One electron on the bare nuclei of CH₃BF₂O₂ (SMILES OB(O)C(F)F)

The 9 nuclei of CH₃BF₂O₂ are fixed by this idealized Z-matrix, in bohr and degrees:
O1
B2 O1 2.75
O3 B2 2.75 O1 120
C4 B2 3 O1 120 O3 180
F5 C4 2.6 B2 110 O1 −120
F6 C4 2.6 B2 110 O1 120
H7 O1 1.85 B2 105 O3 90
H8 O3 1.85 B2 105 O1 −90
H9 C4 2.1 B2 110 O1 0
One nonrelativistic electron in ℝ³ has H = −½Δ − Σ Zᵢ/rᵢ in atomic units. We enclose the deepest levels of this ion, CH₃BF₂O₂⁴⁷⁺.

Bounds are rounded outwards (lower ones down, upper ones up). Percentages come from the printed numbers.

Near a nucleus Z, the other 8 attract by Φ + U₁ + U₂ + …, where the multipole Uₗ has the angular mean square (Mₗrˡ)²/(2l+1), so M₁ is the field. Its 1s level should be near e = −Z²/2 − Φ. Distances are shown rounded, but all sums use them unrounded.
O1: Φ = 5/2.75 + 8/4.76 + 6/4.98 + 2×9/6.72 + 1/1.85 + 1/5.48 + 1/5.11 ≈ 8.299, so e ≈ −40.299. The fields, 0.66 from B2, 0.35 from O3, 0.29 from H7, 0.24 from C4 and 4 more, combine to M₁ = 1.52; M₂ = 0.312 and M₃ = 0.154.
O3: Φ = 8/4.76 + 5/2.75 + 6/4.98 + 2×9/5.79 + 1/5.48 + 1/1.85 + 1/6.70 ≈ 8.683, so e ≈ −40.683. The fields, 0.66 from B2, 0.35 from O1, 0.29 from H8, 0.27 from F5 and 4 more, combine to M₁ = 1.54; M₂ = 0.288 and M₃ = 0.150.
F5: Φ = 8/6.72 + 5/4.59 + 8/5.79 + 6/2.6 + 9/4.23 + 1/7.85 + 1/6.93 + 1/3.84 ≈ 8.627, so e ≈ −49.127. The fields, 0.89 from C4, 0.50 from F6, 0.24 from O3, 0.24 from B2 and 4 more, combine to M₁ = 1.87; M₂ = 0.450 and M₃ = 0.135.
F6: Φ = 8/6.72 + 5/4.59 + 8/5.79 + 6/2.6 + 9/4.23 + 1/6.82 + 1/5.73 + 1/3.84 ≈ 8.677, so e ≈ −49.177. The fields, 0.89 from C4, 0.50 from F5, 0.24 from O3, 0.24 from B2 and 4 more, combine to M₁ = 1.86; M₂ = 0.446 and M₃ = 0.135.

Cutting space into disjoint balls and their exterior, with Neumann conditions, lowers every level. For a nucleus alone in a ball of radius d, the slopes of hydrogen's regular s and p solutions at Zd give floors, in units of Z²: F (d = 1.1) has its first two levels above −0.501×81 and −0.142×81; O (d = 1.1) has its first two levels above −0.501×64 and −0.151×64; C (d = 0.7) has no level under −0.522×36; B (d = 0.8) has no level under −0.53×25; H (d = 0.5) has no level under −3.056. In C4's ball the others attract by at most Σ Z/(distance − 0.7) ≈ 2×8/4.28 + 5/2.3 + 2×9/1.9 + 2×1/4.98 + 1/1.4, which rounds up to 16.6. The exterior's potential is harmonic, so it is lowest on some ball's surface. For each ball, here are that attraction, the floors under its first two levels, and the floor under the potential on its surface.
ball | others | first | second | surface
O1 | 11.8 | −43.9 | −21.5 | −19.1
B2 | 16.7 | −30.0 | – | −23.0
O3 | 12.4 | −44.5 | −22.1 | −19.7
C4 | 16.6 | −35.4 | – | −25.2
F5, F6 | 12.2 | −52.8 | −23.8 | −20.4
H9 (the worst H) | 13.9 | −17.0 | – | −15.9
So at most 4 levels lie under ρ = −35.4, set by C4's first level, and the ground energy is at least −52.8, against −1152 for the united atom. The balls tried give no ρ a full hartree above the 1s levels of B and C, so those aren't enclosed.

With that count, Temple's lower bound lies about σ²/(−35.4 − e) under the energy of a trial function with variance σ². A plain 1s has σ² ≈ M₁²/Z² + 9M₂²/2Z⁴ + 45M₃²/Z⁶. The factor 1 + Σ Uₗ(1/(lZ²) + r/((l+1)Z)), over l ≤ L, cancels those multipoles and gains about 9M₁²/4Z⁴ + 15M₂²/2Z⁶ + 525M₃²/8Z⁸.
O1: σ² ≈ 1.52²/64 + 0.312²/910 + 0.154²/5825 ≈ 0.036, and with every remainder bounded it is at most 0.037, costing 0.037/4.90 = 0.0076. Polarizing gains 0.0013 + 2.8×10⁻⁶ + 9.3×10⁻⁸, and leaves σ² ≤ 0.00017, 1.8×10⁻⁵, 1.3×10⁻⁵ for L = 1, 2, 3.
O3: σ² ≈ 1.54²/64 + 0.288²/910 + 0.150²/5825 ≈ 0.037, and with every remainder bounded it is at most 0.038, costing 0.038/5.28 = 0.0072. Polarizing gains 0.0013 + 2.4×10⁻⁶ + 8.8×10⁻⁸, and leaves σ² ≤ 0.00015, 1.9×10⁻⁵, 1.4×10⁻⁵ for L = 1, 2, 3.
F5: σ² ≈ 1.87²/81 + 0.450²/1458 + 0.135²/11810 ≈ 0.043, and with every remainder bounded it is at most 0.044, costing 0.044/13.7 = 0.0032. Polarizing gains 0.0012 + 2.9×10⁻⁶ + 2.8×10⁻⁸, and leaves σ² ≤ 0.00020, 1.4×10⁻⁵, 1.1×10⁻⁵ for L = 1, 2, 3.
F6: σ² ≈ 1.86²/81 + 0.446²/1458 + 0.135²/11810 ≈ 0.043, and with every remainder bounded it is at most 0.044, costing 0.044/13.8 = 0.0032. Polarizing gains 0.0012 + 2.8×10⁻⁶ + 2.8×10⁻⁸, and leaves σ² ≤ 0.00020, 1.3×10⁻⁵, 1.1×10⁻⁵ for L = 1, 2, 3.

Lehmann's method treats the 4 functions together: if (H−λ)(H−ρ) is negative on the span of m of them, m levels lie between λ and ρ. Terms between sites are bounded by Cauchy–Schwarz. This and Ritz's upper bounds take 0.4 s of interval arithmetic. The table has each level's enclosure without polarization, its widths before rounding as L grows, and the best enclosure.
level | near | L=0 | widths at L=1, 2, 3 | best | width/Φ
1 | F6 | [−49.1797, −49.1765] | 1×10⁻⁵, 8×10⁻⁷, 7×10⁻⁷ | [−49.1777335, −49.1777328] | 8×10⁻⁶%
2 | F5 | [−49.1304, −49.1272] | 1×10⁻⁵, 8×10⁻⁷, 7×10⁻⁷ | [−49.1284363, −49.1284355] | 9×10⁻⁶%
3 | O3 | [−40.6899, −40.6827] | 3×10⁻⁵, 3×10⁻⁶, 2×10⁻⁶ | [−40.684055, −40.684051] | 5×10⁻⁵%
4 | O1 | [−40.3066, −40.2990] | 3×10⁻⁵, 3×10⁻⁶, 2×10⁻⁶ | [−40.300357, −40.300354] | 4×10⁻⁵%

The F levels spread over at least 0.0492, from F6 up to F5. The O levels spread over at least 0.383, from O3 up to O1. To more digits O3's e is in [−40.6827419, −40.6827418], so level 3 lies between 0.00130 and 0.00132 below it. The balls' −52.8 was 7.4% too low.